A hexagon in the magnetic field B = 2

The vertices are (0, 0), (2, 0), (4, 1), (5, 3), (2, 4) and (0, 3). Bound the lowest eigenvalue λ₁ of the continuum (−i∇ − A)², with curl A = B and hard walls.

Bounds, including that on |A|, are rounded outwards (lower ones down, upper ones up). Percentages come from the printed bounds.

The flux is 2×14.5/2π = 4.62 quanta. Take A = B(0.1x − 0.6y + 1, 0.4x − 0.1y − 0.6).

corner | A/B | squared
(0, 0) | (1, −0.6) | 1.36
(2, 0) | (1.2, 0.2) | 1.48
(4, 1) | (0.8, 0.9) | 1.45
(5, 3) | (−0.3, 1.1) | 1.3
(2, 4) | (−1.2, −0.2) | 1.48
(0, 3) | (−0.8, −0.9) | 1.45

So |A| ≤ 1.22B, and by the triangle inequality no √λₙ moves faster than 1.22 per unit of B. If the bound so carried for level n exceeds Ritz value n − 1, Lehmann–Goerisch restores tight lower bounds below n. Each step thus spends at least one level. At B = 0, where Lehmann–Goerisch starts the chain from Liu's bound on a higher level, 1.3680 ≤ λ₁ ≤ 1.3681. Each row carries one bound to the next field, checks it against the Ritz value below it, and encloses λ₁ there.

at the old B | new B | carried bound | Ritz | λ₁
λ₃₅ ≥ 36.20 | 0.02 | (√36.20 − 0.0244)² ≥ 35.90 | λ₃₄ ≤ 34.59 | 1.368 to 1.369
λ₃₃ ≥ 33.74 | 0.04 | (√33.74 − 0.0244)² ≥ 33.45 | λ₃₂ ≤ 32.85 | 1.368 to 1.369
λ₂₉ ≥ 29.87 | 0.06 | (√29.87 − 0.0244)² ≥ 29.60 | λ₂₈ ≤ 29.00 | 1.368 to 1.369
λ₂₆ ≥ 27.78 | 0.12 | (√27.78 − 0.0732)² ≥ 27.01 | λ₂₅ ≤ 25.93 | 1.371 to 1.372
λ₂₄ ≥ 25.07 | 0.14 | (√25.07 − 0.0244)² ≥ 24.82 | λ₂₃ ≤ 24.20 | 1.372 to 1.373
λ₂₂ ≥ 23.60 | 0.2 | (√23.60 − 0.0732)² ≥ 22.89 | λ₂₁ ≤ 22.42 | 1.377 to 1.378
λ₂₁ ≥ 22.23 | 0.28 | (√22.23 − 0.0976)² ≥ 21.31 | λ₂₀ ≤ 20.89 | 1.386 to 1.387
λ₁₉ ≥ 20.47 | 0.3 | (√20.47 − 0.0244)² ≥ 20.24 | λ₁₈ ≤ 19.84 | 1.388 to 1.389
λ₁₈ ≥ 19.72 | 0.34 | (√19.72 − 0.0488)² ≥ 19.28 | λ₁₇ ≤ 18.89 | 1.394 to 1.395
λ₁₇ ≥ 18.77 | 0.46 | (√18.77 − 0.1464)² ≥ 17.52 | λ₁₆ ≤ 17.21 | 1.416 to 1.417
λ₁₅ ≥ 16.66 | 0.62 | (√16.66 − 0.1952)² ≥ 15.10 | λ₁₄ ≤ 15.03 | 1.455 to 1.456
λ₁₃ ≥ 14.69 | 0.68 | (√14.69 − 0.0732)² ≥ 14.13 | λ₁₂ ≤ 13.88 | 1.473 to 1.474
λ₁₂ ≥ 13.83 | 0.84 | (√13.83 − 0.1952)² ≥ 12.41 | λ₁₁ ≤ 12.29 | 1.527 to 1.528
λ₁₁ ≥ 12.21 | 0.9 | (√12.21 − 0.0732)² ≥ 11.70 | λ₁₀ ≤ 11.54 | 1.550 to 1.551
λ₁₀ ≥ 11.51 | 0.98 | (√11.51 − 0.0976)² ≥ 10.85 | λ₉ ≤ 10.68 | 1.584 to 1.585
λ₉ ≥ 10.64 | 1.14 | (√10.64 − 0.1952)² ≥ 9.404 | λ₈ ≤ 9.278 | 1.657 to 1.658
λ₈ ≥ 9.250 | 1.26 | (√9.250 − 0.1464)² ≥ 8.380 | λ₇ ≤ 8.297 | 1.719 to 1.720
λ₇ ≥ 8.264 | 1.34 | (√8.264 − 0.0976)² ≥ 7.712 | λ₆ ≤ 7.641 | 1.763 to 1.764
λ₆ ≥ 7.620 | 1.58 | (√7.620 − 0.2928)² ≥ 6.089 | λ₅ ≤ 5.967 | 1.908 to 1.909
λ₅ ≥ 5.961 | 1.64 | (√5.961 − 0.0732)² ≥ 5.608 | λ₄ ≤ 5.498 | 1.947 to 1.948
λ₄ ≥ 5.487 | 1.96 | (√5.487 − 0.3904)² ≥ 3.810 | λ₃ ≤ 3.757 | 2.173 to 2.174
λ₃ ≥ 3.748 | 2 | (√3.748 − 0.0488)² ≥ 3.561 | λ₂ ≤ 2.767 | 2.20371 to 2.20377

After 22 steps with 586 quintic functions (5.3 s), 2.20371 ≤ λ₁ ≤ 2.20377, a width of 0.0072% of the magnetic shift, which is about 2.20377 − 1.3680 = 0.83577. Also 2.766 ≤ λ₂ ≤ 2.767. The Landau bound λ₁ ≥ B reaches 91% of λ₁, and the diamagnetic bound, which is the field-free 1.3680, reaches 62%. Uncertified, the field-free state has the position covariance C ≈ [0.577, 0.075; 0.075, 0.410], so its shift B² det C/tr C ≈ 0.936 in the best linear gauge is 1.12 times the true one.